How much do the electrons of Lr⁵³⁺ repel?

Lr⁵³⁺ (tin-like lawrencium) has 50 electrons and a fixed nucleus, with H = Σᵢ(−½∇ᵢ² − 103/rᵢ) + W (continuum, nonrelativistic, atomic units), where W sums 1/rᵢⱼ over 1225 pairs. Bound ⟨W⟩ and ⟨Σ1/rᵢ⟩ in an exact ground state, of energy E.

Bounds are rounded outwards (lower ones down, upper ones up). The gap and percentages come from the printed numbers.

The Hartree–Fock determinant [Kr] 4d¹⁰ 4f⁴ ⁵I gives E ≤ −31635. So for any number t, a lower bound L on H + tW gives, in the ground state, t⟨W⟩ ≥ L − E ≥ L + 31635. Smearing the 50 electrons to Gaussians of width s lowers their repulsion, and their difference from a screening charge (charges q shaped like exp(−r²/a²)) has a positive Coulomb energy. Dropping that square gives Onsager's inequality W ≥ Σᵢu(rᵢ) − D, with u(r) = maxₛ[Σq erf(r/√(a² + s²))/r − 1/(√(2π)s)] and D = ΣΣqq′/√(π(a² + a′²)). That leaves independent electrons, whose lowest levels we add up. At t = 0, (q, a) = (1.6, 0.014), (5.3, 0.038), (15.8, 0.094), (27.1, 0.24) gives D ≤ 6861.47 (the unrounded sum of self-energies near 72.9, 295, 1059, 1221 and cross terms near 236, 300, 204, 932, 667, 1874). At a few radii, with one term for each Gaussian and the smeared electron's self-energy last, adding the terms as rounded:

r | best s | u(r) | screened charge 103 − ru
0.01 | 0.010 | 94 + 149 + 188 + 127 − 40 = 518 | 97.8
0.02 | 0.013 | 69 + 137 + 185 + 127 − 31 = 487 | 93.3
0.05 | 0.022 | 31.8 + 94.6 + 169.4 + 125.1 − 18.1 = 402.8 | 82.9
0.1 | 0.035 | 16.0 + 52.7 + 132.9 + 119.3 − 11.4 = 309.5 | 72.1
0.2 | 0.063 | 8.0 + 26.5 + 78.0 + 101.0 − 6.3 = 207.2 | 61.6
0.5 | 0.18 | 3.20 + 10.60 + 31.58 + 53.20 − 2.22 = 96.36 | 54.8

Lower bounds on the filled levels of −½∇² − 103/r + u are 1s² −4801.01, 2s² −938.65, 2p⁶ −916.75, 3s² −316.60, 3p⁶ −305.50, 3d¹⁰ −284.40, 4s² −144.33, 4p⁶ −138.97, 4d¹⁰ −129.00, 4f⁴ −115.92, so E ≥ −25166.18 − 6861.47 ≥ −32028. That gap, 393 or 1.2% of the upper bound's size, gets divided by t, so t can't be small, while a large t distorts the atom.

The ground state's kinetic energy is |E| (virial theorem), so rescaling it gives the sharper 2|E| − t⟨W⟩ ≤ 2√(|E||L|). As |E| − √(|E||L|) grows with |E| here, 31635 may stand for |E|. The table shows both versions.

t | L | ⟨W⟩, plain | ⟨W⟩, rescaled
−1 | −39121 | ≤ 7486 | ≤ 7089
−0.95 | −38733 | ≤ 7472 | ≤ 7094
−0.7 | −36845 | ≤ 7443 | ≤ 7160
−0.5 | −35397 | ≤ 7524 | ≤ 7313
−0.3 | −34006 | ≤ 7904 | ≤ 7761
−0.15 | −33001 | ≤ 9107 | ≤ 9011
0.15 | −31089 | ≥ 3640 | ≥ 3655
0.3 | −30184 | ≥ 4836 | ≥ 4893
0.5 | −29033 | ≥ 5204 | ≥ 5315
0.7 | −27948 | ≥ 5267 | ≥ 5430
1 | −26473 | ≥ 5162 | ≥ 5391
1.5 | −24425 | ≥ 4806 | ≥ 5117

At t = −1, the repulsion is gone, and L = −103²(2/2 + 8/8 + 18/18 + 22/32). Hence ⟨W⟩ ≤ 2(31635 − √(31635 × 39121))/(−1) ≤ 7089.

At t = 0.7, with u and D multiplied by 1.7, (q, a) = (1.8, 0.014), (6, 0.043), (16.8, 0.11), (25.3, 0.34) gives 1.7D ≤ 9748.09 (the unrounded sum of self-energies near 157, 568, 1740, 1277 and cross terms near 458, 523, 257, 1637, 850, 2282) and, per electron, the lower bounds 1s² −4527.27, 2s² −735.70, 2p⁶ −702.20, 3s² −178.04, 3p⁶ −162.69, 3d¹⁰ −133.15, 4s² −51.16, 4p⁶ −45.10, 4d¹⁰ −34.12, 5s² −20.81, 4f² −20.63, so H + tW ≥ −18199.86 − 9748.09 ≥ −27948. Hence ⟨W⟩ ≥ 2(31635 − √(31635 × 27948))/0.7 ≥ 5430.

So 5430 ≤ ⟨W⟩ ≤ 7089, around the determinant's 6689. The width is 25% of that value and 4.2 times the energy gap, and rescaling removed 24% of the plain interval. The virial theorem also gives 103⟨Σ1/rᵢ⟩ = ⟨W⟩ + 2|E|, so ⟨Σ1/rᵢ⟩ is between (5430 + 63270)/103 ≥ 666 and (7089 + 64056)/103 ≤ 691. The determinant has 2 × 102.4 + 2 × 24.4 + 6 × 24.5 + 2 × 9.8 + 6 × 9.8 + 10 × 9.7 + 2 × 4.8 + 6 × 4.8 + 10 × 4.7 + 4 × 4.5 ≈ 679, subshell by subshell. The ratio of repulsion to nuclear attraction, ⟨W⟩/(⟨W⟩ + 2|E|), lies between 0.078 and 0.101.